Two-dimensional He⁺ at the tip of a wedge: a lower bound from the local energy, built term by term

An electron moves in the xz plane at distance r from a nucleus of charge 2 fixed at the origin. A hard wall confines it to z ≥ 0.8r. E is the ground-state energy. In atomic units
  H = −∇²/2 + V, with V = −2/r.
A large variational calculation gives E ≈ −0.231225 (computed), and the continuum starts at 0. The task is to prove a lower bound without a basis set.

The configurations are |z| ≤ r with z ≥ 0.8r. The lowest state is unique and has no nodes, so it is a function of r and z. With Δ = ∇²,
  |∇r|² = 1, |∇z|² = 1, ∇r·∇z = z/r, Δr = 1/r, Δz = 0.

The local energy of φ = exp(−S) is
  W = Hφ/φ = V + ΔS/2 − |∇S|²/2.
For any state ψ of this form, integration by parts gives ⟨ψ|H − W|ψ⟩ = ∫|∇ψ − ψ∇φ/φ|²/2 ≥ 0, so E ≥ inf W (Barta's inequality). Here S must be finite inside the region. It may have cusps, but no kink across a line, which would add a delta function to W. W is concave in the coefficients of S, so optimizing them is a convex problem with one constraint for each configuration, and only a few constraints are active. Adding a multiple of f to S changes W at the rate Δf/2 − ∇S·∇f. It can raise the best bound by at most its coefficient times the sum of these rates, weighted by the active constraints' Lagrange multipliers. Limits are for ε → 0⁺. Where W diverges, the constraint is that its leading coefficient is not negative, and the rates are those of that coefficient. The rates use the printed coefficients. Multipliers and optimized values are only computed. The multipliers add up to 1, apart from those where W diverges, and negligible ones are left out. “Proved” means that W ≥ the bound, with its denominators cleared, was verified rigorously for all configurations by Bernstein subdivision. Proved bounds are rounded down, and the gaps and their percentages come from the bounds and E as printed.

Start with S = αr + β ln(r) + γ ln(z − 0.8r), for which
  W = (α − 4)/(2r) − 2γ/(5r(z − 0.8r)) − (25γ² + 41γ)/(50(z − 0.8r)²) + 4γz/(5r(z − 0.8r)²) − (β/r + α − 0.8γ/(z − 0.8r))²/2 − γz(β/r + α − 0.8γ/(z − 0.8r))/(r(z − 0.8r)).
With γ = −1, β = −1.23 and α = 0.73, E ≥ −0.268 is proved, which leaves a gap of 0.037 to the computed E.
At the optimum, the active constraints are:
  (1) r = 3.6, z = 3.6 (along +z): multiplier 0.96
  (2) r = 1/ε, z = 1/ε (far away, along +z): W → −α²/2, multiplier 0.04
  (3) r = 10, z = 8 + ε (at the wall, at 37° to +z): ε²W → −9γ²/50 − 9γ/50, multiplier 1.2
  (4) r = ε, z = ε (at the origin, along +z): ε²W → −β²/2 − βγ − γ²/2 − 5γ/2, multiplier 0.013
Constraint (1) lies on z = r, where
  W = −5γ/(2r²) + (α − 4)/(2r) − (β/r + γ/r + α)²/2.

Each new term comes from a scan of simple ones, with constants sized from the variational wave function. Every candidate in turn is added, with all the coefficients roughly optimized, and one is picked by how much of the gap it closes, with a penalty for a long Δf. The other candidates shown are sampled afterwards, favouring those that gain, but leaving out any that beat it or nearly tie. Pairs of the candidates shown are tried too, though some may be skipped. A pair is kept only if it looks clearly better than those tried that include the term picked and have no tiny coefficient. The search also tries dropping a term that it added earlier, or changing any constant in it. These tries are reported only when they are adopted.

Round 1. About 45 candidates are tried for a term δf, including these:
  f = 1/(3 + r + z), Δf = −1/(r(3 + r + z)²) + 4/(3 + r + z)³ + 4z/(r(3 + r + z)³).
  f = z/(5 + r)², Δf = 6z/(5 + r)⁴ − 6z/(r(5 + r)³).
  f = ln(2 + r² − z²), Δf = 2/(2 + r² − z²) − 4r²/(2 + r² − z²)² + 4z²/(2 + r² − z²)².
  f = z²/(2 + r)², Δf = 2/(2 + r)² − 10z²/(r(2 + r)³) + 6z²/(2 + r)⁴.
  f = ln(2r + z), Δf = −(r + 2z)/(r(2r + z)²).
  f = ln(0.5 + r − z), Δf = 1/(r(0.5 + r − z)) − 2/(0.5 + r − z)² + 2z/(r(0.5 + r − z)²).
  f = ln(2r − z), Δf = −(r − 2z)/(r(2r − z)²).
With all the coefficients optimized again:
  f | rates at (1), (2), (3), (4) | weighted sum | best δ | bound
  1/(3 + r + z) | 0.0046, 0, 0, 0 | 0.0044 | 23 | −0.2411
  z/(5 + r)² | −0.0030, 0, 0, 0 | −0.0029 | −19 | −0.2384
  ln(2 + r² − z²) | 0.5, 0.5, 0, 0 | 0.5 | 0.044 | −0.2596
  z²/(2 + r)² | −0.040, 0, 0, 0 | −0.038 | −0.92 | −0.2468
  ln(2r + z) | −0.044, 0, 0, 2.1 | −0.015 | −2.8 | −0.2320
  ln(0.5 + r − z) | 0.28, 0, 0, 0 | 0.27 | 0.11 | −0.2497
  ln(2r − z) | 0.0079, 0, 0, 2.7 | 0.043 | 0.92 | −0.2347
Keep ln(2r + z), so that S = αr + β ln(r) + γ ln(z − 0.8r) + δ ln(2r + z).
With δ = −2.85, γ = −1, β = 1.415 and α = 0.681, E ≥ −0.23208 is proved, which leaves a gap of 0.00086.
At the optimum, the active constraints are:
  (1) r = 6, z = 5.79 (at 15° to +z): multiplier 0.47
  (2) r = 3.8, z = 3.7 (at 13° to +z): multiplier 0.29
  (3) r = 4.3, z = 4.1 (at 18° to +z): multiplier 0.2
  (4) r = 1.4, z = 1.3508 (at 15° to +z): multiplier 0.04
  (5) r = 10, z = 8 + ε (at the wall, at 37° to +z): ε²W → −9γ²/50 − 9γ/50, multiplier 0.44

Round 2. About 40 candidates are tried for a term ηf, including these:
  f = ln(0.5 + r² − z²), Δf = 2/(0.5 + r² − z²) − 4r²/(0.5 + r² − z²)² + 4z²/(0.5 + r² − z²)².
  f = z²/r, Δf = 2/r − 3z²/r³.
  f = 1/(0.5 + r − z), Δf = −1/(r(0.5 + r − z)²) + 4/(0.5 + r − z)³ − 4z/(r(0.5 + r − z)³).
  f = z/(30 + r²), Δf = 8r²z/(30 + r²)³ − 8z/(30 + r²)².
With all the coefficients optimized again:
  f | rates at (1), (2), (3), (4), (5) | weighted sum | best η | bound
  ln(0.5 + r² − z²) | −0.61, −0.72, −0.88, −0.25, 0 | −0.68 | −0.000064 | −0.23202
  z²/r | −0.17, 0.030, 0.11, 1.4, 0 | 0.0068 | no gain (meaning under about 1% of what is left to gain)
  1/(0.5 + r − z) | 0.21, 0.14, 0.37, 0.27, 0 | 0.22 | 0.00098 | −0.23191
  z/(30 + r²) | −0.00083, −0.0033, −0.0016, 0.034, 0 | −0.00031 | no gain
Keep 1/(0.5 + r − z), so that S = αr + β ln(r) + γ ln(z − 0.8r) + δ ln(2r + z) + η/(0.5 + r − z).
With η = 0.001, δ = −2.89, γ = −1, β = 1.457 and α = 0.6803, E ≥ −0.23192 is proved, which leaves a gap of 0.00070.
At the optimum, the active constraints are:
  (1) r = 6.8, z = 6.8 (along +z): multiplier 0.53
  (2) r = 3, z = 2.88 (at 16° to +z): multiplier 0.47
  (3) r = 10, z = 8 + ε (at the wall, at 37° to +z): ε²W → −9γ²/50 − 9γ/50, multiplier 0.42

Round 3. About 40 candidates are tried for a term ζf, including these:
  f = ln(0.5 + r − z).
  f = z/(2 + r), Δf = 2z/(2 + r)³ − 3z/(r(2 + r)²).
  f = ln(2 + r² − z²).
  f = z²/r.
  f = ln(100 + z²), Δf = 2/(100 + z²) − 4z²/(100 + z²)².
  f = 1/(0.05 + r − z), Δf = −1/(r(0.05 + r − z)²) + 4/(0.05 + r − z)³ − 4z/(r(0.05 + r − z)³).
  f = rz, Δf = 3z/r. It makes ε²W → −2ζ² at r = 1/ε, z = 1/ε, so ζ = 0.
The rates are left out, because not all their weighted sums are reliable.
With all the coefficients optimized again:
  f | best ζ | bound
  ln(0.5 + r − z) | 0.0050 | −0.23182
  z/(2 + r) | −0.10 | −0.23184
  ln(2 + r² − z²) | 0.0017 | −0.23172
  z²/r | −0.00028 | −0.23191
  ln(100 + z²) | −0.0075 | −0.23188
  1/(0.05 + r − z) | −0.0000019 | −0.23190
Keep ln(2 + r² − z²), so that S = αr + β ln(r) + γ ln(z − 0.8r) + δ ln(2r + z) + η/(0.5 + r − z) + ζ ln(2 + r² − z²).
With ζ = 0.0017, η = 0.0033, δ = −2.92, γ = −1, β = 1.487 and α = 0.6797, E ≥ −0.23173 is proved, which leaves a gap of 0.00051.

So far, S = 0.6797r + 1.487 ln(r) − ln(z − 0.8r) − 2.92 ln(2r + z) + 0.0033/(0.5 + r − z) + 0.0017 ln(2 + r² − z²)
gives E ≥ −0.23173. The gap is 1.4% of the first one, and 0.22% of the binding energy. Optimized, all the terms give −0.23172, and leaving out one that was added earlier would give:
  without ln(2r + z): −0.253
  without 1/(0.5 + r − z): −0.23203

The search went further. Those steps are left out, as each gained little or was not proved, but they did lead to a better bound. The best one proved is E ≥ −0.2317, which leaves a gap of 0.00048, and comes from
  S = 0.6794r + 1.5 ln(r) − ln(z − 0.8r) − 2.932 ln(2r + z) + 0.0044/(0.5 + r − z) + 0.002 ln(2 + r² − z²) + 0.0003 ln(0.1 + r − z).